Second-order bounds on the S–H midpoint density in SH₂Cl⁺

SH₂Cl⁺ has the mirror plane yz, with z pointing from S to Cl and the SH₂ bisector tilted by ω from −z towards +y. It has S–H = 1.37 Å, S–Cl = 2.03 Å, ∠HSH = 94° and ω = 76°. Ĥ is the Coulomb Hamiltonian of 14 electrons (20 more are frozen) in 10 orbitals: 9a′² 10a′² 3a″² 11a′² 12a′² 4a″² 13a′² of Hartree–Fock (RHF) in cc-pVDZ, and the 3 virtual combinations closest to the STO-3G space. Its rounded integrals define a finite-basis problem, not the continuum one. Energies are in Eh, with totals counted from E(RHF) = −857.863 Eh. The Fock levels are 9a′ −1.431 (53% on Cl), 10a′ −1.249, 3a″ −0.918 (52% on S), 11a′ −0.873 (50% on S), 12a′ −0.801 (57% on S), 4a″ −0.718 (94% on Cl), 13a′ −0.698 (77% on Cl), 14a′ −0.112 (51% on S), 5a″ 0.046 (53% on H) and 15a′ 0.113 (58% on H). Percentages are uncertified weights of orbitals on sets of like atoms and, below, of vectors in excitations i → a of the RHF determinant (only the largest are listed).

ψ is the lowest of 2528 ¹A′ states (in Cs), and A is the S–H midpoint density, the density of all electrons halfway between those nuclei, averaged over the 2 such bonds (in a₀⁻³). Operators are projected on these states. Enclose ⟨A⟩ in ψ with a width quadratic in the error of the trial states φ: configuration interaction truncated by excitation rank. A sharp floor under the second level may be used. Bounds are rounded outwards. Widths are taken from the printed bounds; other table entries, intermediate steps and diagnostics use unrounded values.

As exceptions, shares of the width and ratios quoted in the text come from the printed numbers. The bound s on the sine of φ's angle to ψ is rounded up.

The one-electron matrix of A has the rounded eigenvalues 0 (×8), 0.0607, 0.0865, and the frozen electrons add 0.0073. Filling the unrounded ones from either end with 7 pairs gives A₋ = 0.007 ≤ A ≤ A₊ = 0.302. The second ¹A′ level (87% 13a′ → 14a′), rounded down, is β = 0.173. A verified Cholesky factorization of Ĥ − β plus a rank-one term proves that only ψ lies below it (this step needs the whole matrix, and is not timed below). Let E and a be the means in φ, r = (Ĥ − E)φ, σ = ‖r‖ and f = (A − a)φ. By Temple and Eckart, the sine of φ's angle to ψ is at most s = σ/√(σ² + (β − E)²).

For x ⊥ φ, subtracting [Ĥ, |x⟩⟨φ| − |φ⟩⟨x|] from A leaves ⟨A⟩ unchanged since ψ is an eigenstate (the hypervirial theorem). In φ, the mean becomes a′ = a − 2⟨r, x⟩ and the spread ρ = ‖f − Kx‖, where K is Ĥ − E projected off φ. Splitting ψ along and across φ then puts ⟨A⟩ between a′ ∓ 2sρ + s²(A∓ − a′ ∓ 2σ‖x‖), and solving Kx ≈ f removes the term linear in s.

CISDTQ has E = −0.0591 and σ = 0.008349, so s = 0.008349/√(0.008349² + 0.2321²) ≈ 0.0360. It has a = 0.224735, ‖f‖ = 0.05939 and ⟨r, f⟩ = 3.09×10⁻⁷. On f, K has mean 0.94258 and root mean square 0.96744, so the best multiple is x = (0.94258/0.96744²) f = 1.01 f, with ρ = 0.05939×√(1 − (0.94258/0.96744)²) ≈ 0.0134. With x minimizing ρ among m vectors f, Kf, …:
m | ms | ρ | ‖x‖ | a′ | 2sρ | lower | upper
0 | – | 0.0594 | 0 | 0.224735 | 0.00427 | 0.2201 | 0.2292
1 | 20 | 0.0134 | 0.0598 | 0.224735 | 0.000962 | 0.2234 | 0.2258
2 | 31 | 0.00547 | 0.0659 | 0.224727 | 0.000394 | 0.2240 | 0.2253
4 | 53 | 0.00155 | 0.0681 | 0.224733 | 0.000112 | 0.22433 | 0.22495
8 | 77 | 0.000240 | 0.0685 | 0.224732 | 1.73×10⁻⁵ | 0.22443 | 0.22486
16 | 110 | 1.21×10⁻⁵ | 0.0686 | 0.224732 | 8.73×10⁻⁷ | 0.22444 | 0.22484

At m = 8 the bounds are 0.224732 − 1.73×10⁻⁵ − 0.00129×(0.2177 + 0.0011) and 0.224732 + 1.73×10⁻⁵ + 0.00129×(0.0773 + 0.0011). The two terms in ρ are then 8.0% of the width, against 94% at m = 0. The last x is 29% 3a″ → 5a″, 26% 10a′ → 15a′ and 19% 11a′ → 15a′, and its largest contributions to a′ − a are −7.8×10⁻⁷ (3a″² 11a′ 12a′² → 14a′² 5a″² 15a′), −7.3×10⁻⁷ (3a″² 11a′² 12a′ → 14a′² 5a″² 15a′) and −4.1×10⁻⁷ (10a′ 3a″² 11a′ 12a′ → 14a′² 5a″² 15a′).

Diagonalization gives 0.22473, from which these errors are counted. Each row uses the first m within 15% of its best width (before clipping to A's range), and the last column divides its width by 0.00259, the distance from RHF's 0.22732 to the uncertified true 0.22473 (A₋ or A₊ marks a bound no better than that):
φ | dimension | σ | s | error of a | of the last a′ | width at m = 0 | m used | lower | upper | relative width
RHF | 1 | 0.278 | 0.850 | 0.0026 | 0.0011 | 0.29 | 2 | 0.02 | A₊ | 110
CISD | 136 | 0.0692 | 0.288 | 0.00024 | 4.5×10⁻⁵ | 0.094 | 4 | 0.204 | 0.234 | 12
CISDT | 604 | 0.0646 | 0.271 | 0.00016 | 4.8×10⁻⁵ | 0.087 | 4 | 0.207 | 0.233 | 10
CISDTQ | 1528 | 0.00835 | 0.0360 | 3.7×10⁻⁶ | 4.7×10⁻⁷ | 0.0091 | 8 | 0.22443 | 0.22486 | 0.17
CISDTQ5 | 2268 | 0.00675 | 0.0291 | 2.0×10⁻⁶ | 3.8×10⁻⁷ | 0.0073 | 8 | 0.22453 | 0.22482 | 0.11

From CISD to CISDTQ5, s falls 9.9-fold, the plain width 13-fold and the corrected one 100-fold. The RHF value, 0.227324, is first excluded by CISDTQ, and CISDTQ5 proves that correlation in this space lowers ⟨A⟩ by 0.00250 to 0.00280 a₀⁻³. Of the uncertified shift, −0.00259, changes of occupation (chiefly 3a″ −0.026, 11a′ −0.026, 14a′ +0.043, 5a″ +0.030 and 15a′ +0.025) supply −0.00085. The other −0.00174 is off-diagonal, A_pq times the density matrix, with its largest terms from 11a′–15a′ (2×0.0188×(−0.00884) ≈ −0.00033), 13a′–15a′ (2×0.00767×(−0.0195) ≈ −0.00030) and 3a″–5a″ (2×0.0233×(−0.00622) ≈ −0.00029).

Changing S–H from 1.37 Å, with new orbitals, CISDTQ5 gives:
S–H | RHF | range | s | m | ρ | a′ | lower | upper
1.20 Å | 0.2714 | [0.026, 0.363] | 0.022 | 8 | 0.00020 | 0.26984 | 0.26971 | 0.26989
1.60 Å | 0.1743 | [0.001, 0.221] | 0.045 | 8 | 0.00021 | 0.17022 | 0.16986 | 0.17034
1.80 Å | 0.1327 | [0, 0.161] | 0.062 | 8 | 0.00022 | 0.12766 | 0.12714 | 0.12782
2.20 Å | 0.07 | [0, 0.078] | 0.15 | 8 | 0.00033 | 0.0643 | 0.0626 | 0.0648

So ⟨A⟩ falls at each step from 1.20 Å to 2.20 Å.